Band minimum with Raman-type spin–orbit coupling, in a rectangular lattice with plane group pg

A spin-½ particle in the infinite plane has H = p² + 0.3 p₁σy + 0.05 σz + V, where p₁ and p₂ are the components of −i∇ along ∇x and across it (on the side of ∇y), and

V = −0.8 C₁ + 0.6 C₂ − 0.4 C₃
C₁ = cos x
C₂ = sin x cos y
C₃ = cos x sin 2y

The coordinates are the phases bᵢ·r of the cell's reciprocal basis, so ∇² = ∂x² + 0.75∂y², with energies in units of ħ²b₁²/2m. Reciprocal vectors G = (h, j) have integer entries, and |G|² = h² + 0.75j². Bound its least energy E₁ over all Bloch vectors. Γ is the point k = 0.

Bounds are rounded outwards (lower ones down, upper ones up), and squared distances are rounded up. Percentages come from the printed numbers.

Term by term V ≥ −(0.8×1 + 0.6×1 + 0.4×1) = −1.8, and subdividing the cell proves V ≥ v = −1.28. First bound E₀, the least energy of p² + V, whose eigenfunction is positive and so fully symmetric.

function | t = p² | mean square
f₁ = 1 | 0 | 1
f₂ = cos x | 1 | 1/2
f₃ = sin x cos y | 1.75 | 1/4
f₄ = sin 2y | 3 | 1/2
f₅ = cos 2x | 4 | 1/2
f₆ = cos x sin 2y | 4 | 1/4
f₇ = sin 2x cos y | 4.75 | 1/4
f₈ = cos 2x sin 2y | 7 | 1/4

C₁f₁ = f₂
C₂f₁ = f₃
C₃f₁ = f₆
Vf₁ = −0.8 f₂ + 0.6 f₃ − 0.4 f₆
C₁f₂ = (1/2) f₁ + (1/2) f₅
C₂f₂ = (1/2) f₇
C₃f₂ = (1/2) f₄ + (1/2) f₈
Vf₂ = −0.4 f₁ − 0.2 f₄ − 0.4 f₅ + 0.3 f₇ − 0.2 f₈

Orthogonal to f₁ and f₂, p² + V ≥ t + v ≥ 1.75 − 1.28 = 0.47. So E = −0.37 is a lower bound if the Schur complement of p² + V − E on f₁ and f₂ is nonnegative. Each other function lowers that by at most the product of its couplings over t + v − E, which leaves [[a, b], [b, c]], with
a = 0.37 − 0.09/0.84 − 0.04/3.09 ≥ 0.2499
c = 0.685 − 0.02/2.09 − 0.08/3.09 − 0.0225/3.84 − 0.01/6.09 ≥ 0.642
b = −0.4
As a > 0 and ac ≥ b², E₀ ≥ −0.37. From above, f₁ + u f₂ has energy (−0.8 u + 0.5 u²)/(1 + 0.5 u²), and u = 0.64 gives E₀ ≤ −0.254. More functions give −0.31247 ≤ E₀ ≤ −0.31246.

Without V the least energy is min [p² − √(0.09 p² + 0.0025)] = −0.05, so E₁ ≥ −1.3300. Multiplying the minimizing spinor plane wave by that eigenfunction gives E₁ ≤ E₀ − 0.05 ≤ −0.3624. Completing squares, H = (p₁ + 0.15σy)² + p₂² − 0.0225 + 0.05σz + V. A gauge field, even a matrix one, can't bring the kinetic energy below that of the spinor's modulus, so this diamagnetic inequality gives E₁ ≥ E₀ − 0.0225 − 0.05 ≥ −0.3850. Or give a share s of p² to the spin terms and the rest to V, and add the two parts' least energies. These rows include the best of s = 0.1, 0.2, …, 0.9:

s | spin part ≥ | lattice part ≥ | E₁ ≥
0.1 | −0.2278 | −0.3361 | −0.5639
0.3 | −0.0834 | −0.3940 | −0.4774
0.5 | −0.0589 | −0.4729 | −0.5318

V's symmetries, with the spin turned to match and time reversed for each reflection, leave 1/2 of the zone, a quadrilateral with corners X = (1/2, 0), X′ = (−1/2, 0), S = (1/2, 1/2) and S′ = (−1/2, 1/2). Keep 142 spinor waves, and use H ≥ p² − 0.3 |p| − 1.33 on the rest, with |p| ≥ |G| − max |k|, in a Schur complement at energy 0.5, to get a lower matrix. Cut the domain into cells, and let μ be the lower matrix's least eigenvalue at k, which is at most the lowest band there. For any point c, μ − |k − c|² is concave in k, so its least value at the corners bounds the whole cell. With rounded entries, eight triangles give E₁ ≥ −0.4258:

corners | μ there | c | squared distance to c | least difference
(−1/4, 0), X′, (−1/4, 1/8) | −0.3646, −0.3474, −0.3534 | (−0.34, 0) | 0.0081, 0.0256, 0.0199 | −0.3733
(0, 0), (−1/4, 0), (−1/4, 1/8) | −0.3757, −0.3646, −0.3534 | (−0.1, 0) | 0.0100, 0.0225, 0.0343 | −0.3877
(0, 0), (−1/4, 1/8), (0, 1/4) | −0.3757, −0.3534, −0.3310 | (−0.09, 0.04) | 0.0093, 0.0311, 0.0412 | −0.3850
(0, 1/4), X′, S′ | −0.3310, −0.3474, −0.1729 | (−0.26, 0.12) | 0.0803, 0.0684, 0.1659 | −0.4158
(0, 1/4), S, S′ | −0.3310, −0.1729, −0.1729 | (0, 0.5) | 0.0469, 0.2500, 0.2500 | −0.4229
(1/4, 1/8), (0, 0), (0, 1/4) | −0.3534, −0.3757, −0.3310 | (0.09, 0.04) | 0.0311, 0.0093, 0.0412 | −0.3850
X, (0, 0), (1/4, 1/8) | −0.3474, −0.3757, −0.3534 | (0.22, 0) | 0.0784, 0.0484, 0.0127 | −0.4258
X, S, (0, 1/4) | −0.3474, −0.1729, −0.3310 | (0.26, 0.12) | 0.0684, 0.1659, 0.0803 | −0.4158

Ritz's value at Γ gives E₁ ≤ −0.375630. The slack is the distance to the best upper bound, as a share of E₀ − E₁ ≈ 0.0632. Now bisect the worst cell repeatedly, each half keeping its parent's bound if that is better. Here the corner values and distances aren't rounded.

method | E₁ ≥ | slack | time
diamagnetic | −0.3850 | 15% | –
sharing, s = 0.3 | −0.4774 | 161% | –
two triangles | −0.5976 | 351% | 51 ms
eight triangles | −0.4248 | 78% | 0.3 s
30 triangles | −0.37621 | 0.92% | 1.1 s
120 triangles | −0.375631 | 0.0016% | 4.4 s

So −0.375631 ≤ E₁ ≤ −0.375630. The spin terms gain between 1.26 and 1.27 times what they do without V. At other couplings:

spin–orbit terms times | E₀ − E₁ | without V | a near-best k
0.5 | [0.0532, 0.0533] | 0.0500 | (0, 0)
1 | [0.0631, 0.0632] | 0.0500 | (0, 0)
1.5 | [0.0809, 0.0810] | 0.0630 | (−0.12, 0)